Two unequal rooms joined by two doors

The hard box 0 < x < 7, 0 < y < 6 has a thin hard wall at x = 4, open for 0 < y < 1 and 3 < y < 6. Bound the lowest levels of the continuum −∇².

Bounds, including those on the lowest level's shift, are rounded outwards (lower ones down, upper ones up). Gaps, percentages and the shift come from the printed numbers.

Without the wall, the first levels are 85π²/1764 = 0.4756 and 193π²/1764 = 1.080. With the doors shut, the first is 13π²/144 = 0.8910. At energy E, the mode sin qy with q = mπ/6 has κ = √(q² − E), and with unit value at the wall and zero at both ends, its slope drops there by D = κ(coth 4κ + coth 3κ).

Weinstein's method lowers the levels by relaxing ψ = 0 on the wall to the single condition ∫gψ dy = 0. Take g = 2 on (1, 1.25), 3 on (1.25, 2.75) and 12 on (2.75, 3), so that G = ∫g sin qy dy = [2 cos(q) + cos(5q/4) + 9 cos(11q/4) − 12 cos(3q)]/q. At E = 0.746:

m | κ | D | G | G²/D ≤
1 | 0.6869i | −2.019 | 7.067 | −24.73
2 | 0.5921 | 1.230 | 4.360 | 15.46
3 | 1.312 | 2.625 | −2.436 | 2.27
4 | 1.908 | 3.816 | −2.899 | 2.21
5 | 2.4714 | 4.943 | 1.052 | 0.23
6 | 3.0205 | 6.041 | 0.932 | 0.15
7 | 3.562 | 7.124 | −2.456 | 0.85
8 | 4.099 | 8.198 | −1.910 | 0.45
9 | 4.6326 | 9.265 | 1.961 | 0.42
10 | 5.164 | 10.33 | 2.222 | 0.48

The later terms add at most 2.15, for a total of at most −0.06. A negative total means that the constraint removes the one level below E, so λ₁ ≥ 0.746. From above, let ψ solve −∇²ψ = Eψ in each room. Across the doors it is piecewise linear, with 0 at the ends and 0 at 0.5, 5 at 3.5 and 6 at 4.5. Its transform is F = [−10 sin(3q) + 9 sin(7q/2) + 5 sin(9q/2)]/q². At E = 0.766:

m | κ | D | F | F²D ≤
1 | 0.70132i | −2.420 | 8.130 | −159.9
2 | 0.5750 | 1.1994 | −8.6630 | 90.1
3 | 1.3044 | 2.610 | 2.907 | 22.1
4 | 1.903 | 3.806 | 1.777 | 12.1
5 | 2.4674 | 4.935 | −1.635 | 13.2
6 | 3.017 | 6.034 | −0.405 | 1.0
7 | 3.559 | 7.118 | 0.655 | 3.1
8 | 4.0963 | 8.193 | 0.444 | 1.7
9 | 4.6304 | 9.261 | −0.578 | 3.1
10 | 5.162 | 10.32 | −0.347 | 1.3

The later terms add at most 11.6, for a total of at most −0.6. This has the sign of ∫|∇ψ|² − Eψ², so λ₁ ≤ 0.766. With several functions of each kind the sums become matrices, whose negative eigenvalues count the levels. The first row below starts afresh, with a constant g on each piece of wall and a single hat function in each door, and later rows subdivide these, most finely near the wall's tips.

functions g, ψ | λ₁ | λ₂ | λ₃ | λ₄ | λ₁'s gap/shift | time
1, 2 | 0.711 to 0.795 | 1.116 to 1.179 | 1.581 to 1.609 | 1.934 to 1.964 | 61% | 70 ms
6, 5 | 0.748 to 0.760 | 1.144 to 1.154 | 1.598 to 1.607 | 1.952 to 1.960 | 8.7% | 0.1 s
10, 12 | 0.7515 to 0.7544 | 1.146 to 1.149 | 1.599 to 1.601 | 1.953 to 1.955 | 2.1% | 0.2 s
20, 27 | 0.75264 to 0.75289 | 1.147 to 1.148 | 1.599 to 1.600 | 1.953 to 1.954 | 0.18% | 0.3 s

The shift of λ₁ from the shut room is 0.1381 to 0.1384, and the table divides by the first. That is 33% of what removing the wall would give, with 67% of it open.